Forces and potentials from energy bounds for ¹Σ⁺ and ³Σ⁺ in BeH₃⁵⁺ (line, R = 0.8 bohr)

Two electrons move in the continuum around fixed nuclei: Be, H(1), H(2) and H(3) lie on a line in that order, with spacing R, where R = 0.8. In atomic units Ĥ = h₁ + h₂ + 1/r₁₂, with h = −∇²/2 − 4/r_Be − 1/r_H(1) − 1/r_H(2) − 1/r_H(3). Energies omit the nuclear repulsion, 2·1/0.8 + 4/0.8 + 1/1.6 + 4/1.6 + 4/2.4 ≈ 12.292. The point group is C∞v, of whose rotations about the z axis only multiples of 45° are used to sort the states. In each of the sectors ¹Σ⁺ (totally symmetric) and ³Σ⁺, the levels are E₀ ≤ E₁ ≤ …, with each multiplet counted once. What does an enclosure of E₀ prove about the exact state?

Bounds are rounded outwards (lower ones and ρ down, upper ones up), and the factor 2λ + 2c − s is rounded up. Relative widths come from the printed numbers.

Certified lower bounds on the levels of h include −10.332 (1σ), −5.322 (2σ), −3.633 (3σ) and −3.371 (4σ). Their sums bound the levels of Ĥ, as the repulsion is positive. Bazley's projection, 1/r₁₂ ≥ (Q r₁₂ Q)⁻¹ with Q spanned by the pairs of 35 orbitals, restores part of it:

sector | some low configurations without repulsion | Bazley's E₀ ≥ | Bazley's E₁ ≥
¹Σ⁺ | (1σ)² −20.664, 1σ 2σ −15.654, 1σ 3σ −13.965 | −18.541 | −14.694
³Σ⁺ | 1σ 2σ −15.654, 1σ 3σ −13.965, 1σ 4σ −13.703 | −14.811 | −13.275

A normalized ψ of K correlated Gaussians has λ = ⟨Ĥ⟩ and r = (Ĥ − λ)ψ. Even with half its kinetic energy, h is certified to stay above −20. So with T the electrons' kinetic energy and any s > 0, Ĥ + c ≥ (T + s)/2 for c = 40 + s/2. Given ρ ≤ E₁ and μ ≥ ⟨r|(Ĥ + c)⁻¹|r⟩, the weighted Temple inequality bounds λ − E₀ by ε = μ(ρ + c)/(ρ − λ). Where Bazley's bound on E₀ is closer, ε is the distance to that. The part χ of ψ orthogonal to the exact state lies above ρ and has ⟨χ|Ĥ − E₀|χ⟩ ≤ ε, so ‖χ‖² ≤ b = ε/(ρ − λ) and ⟨χ|T|χ⟩ ≤ τ = 2ε + (2λ + 2c − s)b. By hydrogen's inequality ⟨χ|1/r|χ⟩ ≤ ‖χ‖‖∇χ‖, its 1/r₁₂ is at most √(bτ), and its Σ1/r over both electrons twice that. For an operator A ≥ 0, √⟨A⟩ obeys the triangle inequality, so the exact mean lies between the two values (√⟨ψ|A|ψ⟩ ± √⟨χ|A|χ⟩)², once the larger is divided by 1 − b. Each step is rounded outwards, with μ covering the rounding of λ, and each ± has one more unit in its last digit for the rounding of the root before it.

¹Σ⁺ has ρ = −14.694, s = 10 and c = 45. Some smaller bases give:

K | λ | μ | ε | b | τ | √(T in ψ) ± √τ | exact T
32 | −18.3320 | 0.00139 | 0.0116 | 0.00319 | 0.162 | 3.681 ± 0.404 | [10.7, 16.8]
64 | −18.33254 | 0.000123 | 0.00103 | 0.000284 | 0.0144 | 3.681 ± 0.121 | [12.6, 14.5]
128 | −18.3325837 | 7.97×10⁻⁶ | 0.0000664 | 1.83×10⁻⁵ | 0.000926 | 3.6807 ± 0.0306 | [13.32, 13.78]

At K = 256 (50 s), λ = −18.33258636 and μ = 9.39×10⁻⁷. Rounding up, ε = 0.00000783, b = 0.00000783/3.63858636 = 2.16×10⁻⁶, τ = 2·0.00000783 + 43.34·2.16×10⁻⁶ = 0.000110 and √(bτ) = 1.55×10⁻⁵.

A | mean in ψ | its root ± √(bound in χ) | exact mean | relative width
T | 13.54743 | 3.6807 ± 0.0106 | [13.46, 13.63] | 1.3%
1/r₁₂ | 2.169015 | 1.47276 ± 0.00395 | [2.157, 2.181] | 1.1%
Σ1/r_Be | 7.303154 | 2.70243 ± 0.00558 | [7.272, 7.334] | 0.85%
Σ1/r_H(1) | 2.671763 | 1.63455 ± 0.00558 | [2.653, 2.691] | 1.4%
Σ1/r_H(2) | 1.307977 | 1.14367 ± 0.00558 | [1.295, 1.321] | 2.0%
Σ1/r_H(3) | 0.856671 | 0.92557 ± 0.00558 | [0.846, 0.868] | 2.6%

³Σ⁺ has ρ = −13.275, s = 10 and c = 45. Some smaller bases give:

K | λ | μ | ε | b | τ | √(T in ψ) ± √τ | exact T
32 | −14.793 | 0.00762 | 0.018 | 0.0119 | 0.636 | 3.218 ± 0.799 | [5, 17]
64 | −14.7967 | 0.00102 | 0.0143 | 0.00940 | 0.503 | 3.218 ± 0.711 | [6.2, 15.6]
128 | −14.79714 | 8.57×10⁻⁵ | 0.00179 | 0.00118 | 0.0631 | 3.218 ± 0.253 | [8.7, 12.1]

At K = 256 (51 s), λ = −14.797168 and μ = 9.47×10⁻⁶. Rounding up, ε = 0.000198, b = 0.000198/1.522168 = 0.000131, τ = 2·0.000198 + 50.41·0.000131 = 0.00700 and √(bτ) = 0.000958.

A | mean in ψ | its root ± √(bound in χ) | exact mean | relative width
T | 10.35857 | 3.2185 ± 0.0838 | [9.8, 11.0] | 12%
1/r₁₂ | 0.80423 | 0.8968 ± 0.0311 | [0.74, 0.87] | 16%
Σ1/r_Be | 4.90977 | 2.2158 ± 0.0439 | [4.71, 5.11] | 8.1%
Σ1/r_H(1) | 2.86258 | 1.6919 ± 0.0439 | [2.71, 3.02] | 11%
Σ1/r_H(2) | 2.16081 | 1.4700 ± 0.0439 | [2.03, 2.30] | 12%
Σ1/r_H(3) | 1.29748 | 1.1391 ± 0.0439 | [1.19, 1.40] | 16%

The total energy E is E₀ ∈ [λ − ε, λ] plus the centres' own [12.2916, 12.2917]. The virial theorem gives the force on a uniform stretch, −R dE/dR = E + ⟨T⟩:

state | E | E + ⟨T⟩ | dE/dR | the frame tends to
¹Σ⁺ | [−6.0410, −6.0408] | [7.4190, 7.5892] | [−9.49, −9.27] | expand
³Σ⁺ | [−2.5058, −2.5054] | [7.2942, 8.4946] | [−10.7, −9.1] | expand

The exact means are ordered as follows.
T: ³Σ⁺ < ¹Σ⁺
1/r₁₂: ³Σ⁺ < ¹Σ⁺
Σ1/r_Be: ³Σ⁺ < ¹Σ⁺
Σ1/r_H(1): ¹Σ⁺ < ³Σ⁺
Σ1/r_H(2): ¹Σ⁺ < ³Σ⁺
Σ1/r_H(3): ¹Σ⁺ < ³Σ⁺